Weighted Anderson clusters for a spin-½ Heisenberg strip with four sites, one triangle and one heptagon per cell

Each cell n ∈ ℤ has spins aₙ, bₙ, cₙ and dₙ of length ½ (ħ = 1), and

H = Σₙ [0.75 (aₙ·bₙ + aₙ·dₙ + bₙ·aₙ₊₁) + bₙ·dₙ + cₙ·bₙ₊₁ + dₙ·cₙ₊₁].

Bound the ground-state energy per cell, e, by sharing each coupling among its copies in a finite cluster, equally and then optimally.

Gaps come from the printed, rounded bounds.

If the translates of K add up to H, then e is at least K's lowest level. All bounds are verified and rounded outwards. On the consecutive sites d₁, a₂, b₂, c₂, d₂, a₃, b₃ (written d₁…b₃), equal shares give

K = (3/8) (a₂·b₂ + a₃·b₃) + (3/4) (a₂·d₂ + b₂·a₃) + b₂·d₂ + c₂·b₃ + d₁·c₂.

The sectors of K begin at −2.2464 for total spin ½ (14 multiplets), −1.795 for 3/2 (14), −0.274 for 5/2 (6) and 1.3125 for 7/2 (1). So e ≥ −2.247.

The lowest multiplet has ⟨a₂·b₂⟩ = 0.21 and ⟨a₃·b₃⟩ = −0.23. To first order, moving part of a positive coupling to a copy with a higher mean raises the level. Optimizing and rounding gives

K = a₂·b₂ − 0.25 a₃·b₃ + 0.75 a₂·d₂ + b₂·d₂ + 0.75 b₂·a₃ + c₂·b₃ + d₁·c₂.

The sectors of K begin at −2.1341 for total spin ½, −2.009 for 3/2, −0.526 for 5/2 and 1.3125 for 7/2. So e ≥ −2.135. This cluster's −2.132 in the table below uses the shares before rounding.

Matrix-product states of bond dimension χ give e ≤ −1.202 (χ = 2), −1.478 (χ = 4), −1.604 (χ = 8), −1.648 (χ = 16), −1.664 (χ = 32) and −1.668 (χ = 48). For 12 of the 28 clusters tried, picked by their results, the table has the lower bound with equal shares, that level's total spin, and the bound with optimized shares. A gap is the distance to −1.668 as a fraction of |e| ≈ 1.668.

cluster | spins | states | equal shares | total spin | gap | optimized | gap | time
d₁…b₃ | 7 | 128 | −2.247 | ½ | 35% | −2.132 | 28% | 0.05 s
c₁…b₃ | 8 | 256 | −2.259 | 0 | 35% | −2.027 | 22% | 0.08 s
a₁…a₃ | 9 | 512 | −2.156 | ½ | 29% | −1.912 | 15% | 0.1 s
b₁…b₃ | 9 | 512 | −2.179 | ½ | 31% | −1.923 | 15% | 0.1 s
c₁…c₃ | 9 | 512 | −2.012 | ½ | 21% | −1.856 | 11% | 0.1 s
d₁…d₃ | 9 | 512 | −2.064 | ½ | 24% | −1.964 | 18% | 0.1 s
a₁…b₃ | 10 | 1024 | −1.977 | 0 | 19% | −1.830 | 9.7% | 0.2 s
a₁…c₃ | 11 | 2048 | −1.976 | ½ | 18% | −1.822 | 9.2% | 0.2 s
c₁…b₄ | 12 | 4096 | −1.986 | 0 | 19% | −1.806 | 8.3% | 0.5 s
a₁…a₄ | 13 | 8192 | −1.940 | ½ | 16% | −1.752 | 5.0% | 1 s
a₁…b₄ | 14 | 16384 | −1.900 | 0 | 14% | −1.747 | 4.7% | 3 s
c₁…d₄ | 14 | 16384 | −1.873 | 1 | 12% | −1.762 | 5.6% | 2 s

So −1.747 ≤ e ≤ −1.668. The lower bound comes from the row a₁…b₄, by a separate certificate that is not printed. Optimized, c₁…c₃ already beats the −1.873 of 14 spins with equal shares. On a₁…c₃ optimizing gains 0.154. With the rest kept equal, reweighting aₙ·bₙ, aₙ·dₙ and bₙ·aₙ₊₁ alone recovers 66% of the unrounded gain; bₙ·dₙ, cₙ·bₙ₊₁ and dₙ·cₙ₊₁ alone, 43% (separate gains need not add up).

On a₁…b₄, the rounded shares below, listed from left to right, prove e ≥ −1.749. This cluster's −1.747 in the table above uses the shares before rounding. At the optimum, some state of the lowest level gives all copies of a term one mean. The means are uncertified.

term | copies' means at equal shares | new shares | common mean at the optimum | trial state
aₙ·bₙ | −0.15, −0.03, 0.18, −0.47 | 0.15, 0.22, 0.36, 0.02 | −0.081 | −0.059
aₙ·dₙ | −0.31, −0.17, −0.56 | 0.38, 0.21, 0.16 | −0.285 | −0.181
bₙ·dₙ | −0.10, −0.20, −0.34 | 0.38, 0.29, 0.33 | −0.190 | −0.229
bₙ·aₙ₊₁ | −0.66, −0.28, −0.41 | 0.06, 0.28, 0.41 | −0.497 | −0.521
cₙ·bₙ₊₁ | −0.61, −0.32, −0.35 | 0.18, 0.71, 0.11 | −0.381 | −0.316
dₙ·cₙ₊₁ | −0.58, −0.58 | 0.77, 0.23 | −0.527 | −0.552

Periodic rings have the uncertified energies per cell −1.6236 for 2 cells (above [−1.747, −1.668]), −1.7982 for 3 (below) and −1.6983 for 4 (inside).

With coupling J on bₙ·dₙ, cₙ·bₙ₊₁ and dₙ·cₙ₊₁, the cluster d₁…b₃ has these rounded best shares. The upper bounds use χ ≤ 16.

J | equal-share bound | shares of aₙ·bₙ | e ≥ | e ≤
0.25 | −1.414 | 0.5, 0.25 | −1.401 | −1.004
0.5 | −1.661 | 0.625, 0.125 | −1.632 | −1.172
1.5 | −2.976 | 1, −0.25 | −2.792 | −2.214
2 | −3.792 | 0.75, 0 | −3.608 | −2.812